A decomino in the magnetic field B = 2

■ · ■ ·
■ ■ ■ ■
■ ■ ■ ■

These unit squares have the origin at the picture's lower left corner. Bound the lowest eigenvalue λ₁ of the continuum (−i∇ − A)², with curl A = B and hard walls.

Bounds, including that on |A|, are rounded outwards (lower ones down, upper ones up). Percentages come from the printed bounds.

The flux is 2×10/2π = 3.18 quanta. Take A = B(−0.6y + 0.9, 0.4x − 0.8).

hull corner | A/B | squared
(0, 0) | (0.9, −0.8) | 1.45
(4, 0) | (0.9, 0.8) | 1.45
(4, 2) | (−0.3, 0.8) | 0.73
(3, 3) | (−0.9, 0.4) | 0.97
(0, 3) | (−0.9, −0.8) | 1.45

So |A| ≤ 1.21B, and by the triangle inequality no √λₙ moves faster than 1.21 per unit of B. If the bound so carried for level n exceeds Ritz value n − 1, Lehmann–Goerisch restores tight lower bounds below n. Each step thus spends at least one level. At B = 0, where Lehmann–Goerisch starts the chain from Liu's bound on a higher level, 2.8641 ≤ λ₁ ≤ 2.8643. Each row carries one bound to the next field, checks it against the Ritz value below it, and encloses λ₁ there.

at the old B | new B | carried bound | Ritz | λ₁
λ₂₄ ≥ 40.78 | 0.06 | (√40.78 − 0.0726)² ≥ 39.85 | λ₂₃ ≤ 38.64 | 2.864 to 2.865
λ₂₃ ≥ 38.32 | 0.08 | (√38.32 − 0.0242)² ≥ 38.02 | λ₂₂ ≤ 36.98 | 2.864 to 2.865
λ₂₂ ≥ 36.71 | 0.16 | (√36.71 − 0.0968)² ≥ 35.54 | λ₂₁ ≤ 35.05 | 2.866 to 2.868
λ₂₁ ≥ 34.73 | 0.22 | (√34.73 − 0.0726)² ≥ 33.87 | λ₂₀ ≤ 33.25 | 2.869 to 2.870
λ₁₉ ≥ 32.37 | 0.3 | (√32.37 − 0.0968)² ≥ 31.27 | λ₁₈ ≤ 30.81 | 2.873 to 2.875
λ₁₈ ≥ 30.58 | 0.4 | (√30.58 − 0.121)² ≥ 29.25 | λ₁₇ ≤ 29.10 | 2.881 to 2.882
λ₁₇ ≥ 28.82 | 0.56 | (√28.82 − 0.1936)² ≥ 26.77 | λ₁₆ ≤ 26.41 | 2.898 to 2.899
λ₁₅ ≥ 25.59 | 0.7 | (√25.59 − 0.1694)² ≥ 23.90 | λ₁₄ ≤ 23.63 | 2.917 to 2.919
λ₁₄ ≥ 23.46 | 0.72 | (√23.46 − 0.0242)² ≥ 23.22 | λ₁₃ ≤ 22.92 | 2.921 to 2.922
λ₁₃ ≥ 22.79 | 0.76 | (√22.79 − 0.0484)² ≥ 22.33 | λ₁₂ ≤ 22.10 | 2.927 to 2.928
λ₁₂ ≥ 21.95 | 0.9 | (√21.95 − 0.1694)² ≥ 20.39 | λ₁₁ ≤ 20.30 | 2.952 to 2.954
λ₁₁ ≥ 20.25 | 1.18 | (√20.25 − 0.3388)² ≥ 17.31 | λ₁₀ ≤ 17.13 | 3.016 to 3.017
λ₉ ≥ 16.66 | 1.38 | (√16.66 − 0.242)² ≥ 14.74 | λ₈ ≤ 14.53 | 3.071 to 3.072
λ₇ ≥ 14.16 | 1.64 | (√14.16 − 0.3146)² ≥ 11.89 | λ₆ ≤ 11.68 | 3.155 to 3.157
λ₆ ≥ 11.64 | 1.7 | (√11.64 − 0.0726)² ≥ 11.14 | λ₅ ≤ 10.93 | 3.177 to 3.178
λ₅ ≥ 10.89 | 1.86 | (√10.89 − 0.1936)² ≥ 9.649 | λ₄ ≤ 9.526 | 3.237 to 3.239
λ₄ ≥ 9.445 | 2 | (√9.445 − 0.1694)² ≥ 8.432 | λ₃ ≤ 7.081 | 3.29476 to 3.29511

After 17 steps with 1331 quintic functions (8.7 s), 3.29476 ≤ λ₁ ≤ 3.29511, a width of 0.081% of the magnetic shift, which is about 3.29511 − 2.8641 = 0.43101. Also 4.756 ≤ λ₂ ≤ 4.757 and 7.078 ≤ λ₃ ≤ 7.081. The Landau bound λ₁ ≥ B reaches 61% of λ₁, and the diamagnetic bound, which is the field-free 2.8641, reaches 87%. Uncertified, the field-free state has the position covariance C ≈ [0.517, 0.010; 0.010, 0.154], so its shift B² det C/tr C ≈ 0.474 in the best linear gauge is 1.10 times the true one.